Bounds on the magnetization curve of the spin-1/2 Heisenberg antiferromagnet on a modulated square lattice, J = (1/4, 1, 1/2, 1/3)

Spins 1/2 sit on an infinite square lattice with a periodic pattern of couplings. Its 2D cell has four sites (A1, A2, B1, B2), and B1(−1,0) is B1 shifted by (−1,0) cells. Each cell's eight bonds form four symmetry classes:
class 1, J₁ = 1/4: A1–A2 (making dimers)
class 2, J₂ = 1: A1–B1, A1–B1(−1,0), A2–B2, A2–B2(−1,0) (making chains)
class 3, J₃ = 1/2: A1–B2(0,1), A2–B1(−1,−1) (making dimers)
class 4, J₄ = 1/3: B1–B2 (making dimers)
H = Σ J Sᵢ·Sⱼ − h Σ Sᶻᵢ counts each bond once, with ħ = 1. Bound the ground-state energy per site e at every h ≥ 0, and the field h* at which all spins become polarized.

Decimal bounds and ranges are rounded outwards (lower ends down, upper ends up). Gaps and the trial energy's size come from the rounded bounds.

Let c₁, c₂, c₃, c₄ be the mean of ⟨S·S⟩ over each class, and m that of ⟨Sᶻ⟩, which by site letter is m = (1/2)m(A) + (1/2)m(B). Then e = (1/16)c₁ + c₂ + (1/4)c₃ + (1/12)c₄ − hm. A piece with total spin T has Tᶻ ≤ T, so any rising line under its levels, plotted against T, is an operator inequality in Tᶻ. Averaged over the piece's symmetry copies, it holds for these means in any state. S₁, S₂, … are a piece's spins as listed, and a sum of spins shares its letter with its quantum number.

The bond A1–A2 has levels −3/4, 1/4 at T = 0, 1, so c₁ ≥ max[−3/4, 2m(A) − 3/4].
The bond A1–B1 likewise gives c₂ ≥ max[−3/4, m(A) + m(B) − 3/4].
The bond A1–B2(0,1) likewise gives c₃ ≥ max[−3/4, m(A) + m(B) − 3/4].
The bond B1–B2 likewise gives c₄ ≥ max[−3/4, 2m(B) − 3/4].
(a) On the three-arm star {A1, B1, B1(−1,0), B2(0,1)}, K = S₂+S₃+S₄ and T = S₁+K give S₁·K = (1/2)T(T+1) − (1/2)K(K+1) − 3/8. Its lowest level for each T is −3/4, −5/4, 3/4 at T = 0, 1, 2, and Tᶻ averages to m(A) + 3m(B). So
  2c₂ + c₃ ≥ max[−5/4, 2m(A) + 6m(B) − 13/4].
(b) On the two-arm star {A1, B1, B1(−1,0)}, K = S₂+S₃ and T = S₁+K give S₁·K = (1/2)T(T+1) − (1/2)K(K+1) − 3/8. Its lowest level for each T is −1, 1/2 at T = 1/2, 3/2, and Tᶻ averages to m(A) + 2m(B). So
  2c₂ ≥ max[−1, (3/2)m(A) + 3m(B) − 7/4].
(c) On the square {A1, B2, A2, B1} (opposite corners first), K = S₁+S₂, L = S₃+S₄ and T = K+L give K·L = (1/2)T(T+1) − (1/2)L(L+1) − (1/2)K(K+1). Its lowest level for each T is −2, −1, 1 at T = 0, 1, 2, and Tᶻ averages to 2m(A) + 2m(B). So
  c₁ + 2c₂ + c₄ ≥ max[−2, 2m(A) + 2m(B) − 2, 4m(A) + 4m(B) − 3].
(d) The square {A1, A2(0,1), B1(−1,0), B2(0,1)} (opposite corners first) has the levels of (c), and Tᶻ averages to 2m(A) + 2m(B). So
  2c₂ + 2c₃ ≥ max[−2, 2m(A) + 2m(B) − 2, 4m(A) + 4m(B) − 3].

Minimizing e under these, with c₁ ≤ 1/4, c₂ ≤ 1/4, c₃ ≤ 1/4, c₄ ≤ 1/4, |m(A)| ≤ 1/2 and |m(B)| ≤ 1/2, gives a broken line:
h | optimal c₁, c₂, c₃, c₄ | optimal m(A), m(B) | e ≥
0 to 1/4 | −1/4, −1/2, −1/4, −3/4 | 0, 0 | −41/64
1/4 to 2 | 1/4, −1/2, −1/4, −3/4 | 1/4, 0 | −39/64 − (1/8)h
2 to 17/6 | 1/4, −1/4, −1/4, −3/4 | 1/2, 0 | −23/64 − (1/4)h
above 17/6 | 1/4, 1/4, 1/4, 1/4 | 1/2, 1/2 | 67/192 − (1/2)h
As e is concave in h, and its slope is at least −1/2, only the corners need proof, each by a positive combination of the inequalities:
  h = 0: e = (1/48)c₄ + (1/4)(2c₂ + c₃) + (3/8)c₂ + (1/16)(c₁ + 2c₂ + c₄) ≥ −1/64 − 5/16 − 3/16 − 1/8 = −41/64
  h = 1/4: e = (1/48)c₄ + (1/4)(2c₂ + c₃) + (3/8)c₂ + (1/16)(c₁ + 2c₂ + c₄ − 2m(A) − 2m(B)) ≥ −1/64 − 5/16 − 3/16 − 1/8 = −41/64
  h = 2: e = (5/8)(c₂ − m(A) − m(B)) + (1/48)c₄ + (1/16)(c₁ + 2c₂ + c₄ − 2m(A) − 2m(B)) + (1/4)(c₂ + c₃ − m(A) − m(B)) ≥ −15/32 − 1/64 − 1/8 − 1/4 = −55/64
  h = 17/6: e = (1/24)(−m(A)) + (1/16)(c₁ − 2m(A)) + (c₂ − m(A) − m(B)) + (1/4)(c₃ − m(A) − m(B)) + (1/12)(c₄ − 2m(B)) ≥ −1/48 − 3/64 − 3/4 − 3/16 − 1/16 = −205/192

Trial states give upper bounds. In the cone state the spins have azimuth 0° at A1, 180° at A2, 180° at B1, 0° at B2, advancing by 0° and 180° per cell along the axes, and one polar angle θ. So e ≤ −(67/192) sin²θ + (67/192) cos²θ − (1/2)h cos θ, which is least at cos θ = (24/67)h, up to 1.
State 1 has all spins up: c₁ = 1/4, c₂ = 1/4, c₃ = 1/4, c₄ = 1/4 and m = 1/2, so e ≤ 67/192 − (1/2)h.

The pieces are added one at a time below. Gaps are relative to 0.348, the size of the trial energy at h = 0. The last column is what the inequalities allow once e is at most the trial energy, before that is rounded.
h | e ≥ from bonds | with (a) | with (b) | with (c) | with (d) | e ≤ | gap | m over its saturated value
0 | −1.047 | −0.797 | −0.672 | −0.641 | −0.641 | −0.348 (cone) | 84% | ≤ 0.51
0.5 | −1.047 | −0.797 | −0.704 | −0.672 | −0.672 | −0.371 (cone) | 86% | ≤ 0.60
1 | −1.047 | −0.797 | −0.766 | −0.735 | −0.735 | −0.438 (cone) | 85% | ≤ 0.69
1.5 | −1.047 | −0.839 | −0.839 | −0.818 | −0.797 | −0.550 (cone) | 71% | ≤ 0.78
2 | −1.047 | −0.922 | −0.922 | −0.902 | −0.860 | −0.707 (cone) | 44% | 0.07 to 0.87
2.5 | −1.047 | −1.006 | −1.006 | −0.985 | −0.985 | −0.908 (cone) | 22% | 0.23 to 0.96

Above h = 17/6 the lower bound equals the polarized state's energy, so h* ≤ 17/6. The cone is lower than that state up to h = 67/24. So 2.791 ≤ h* ≤ 2.834.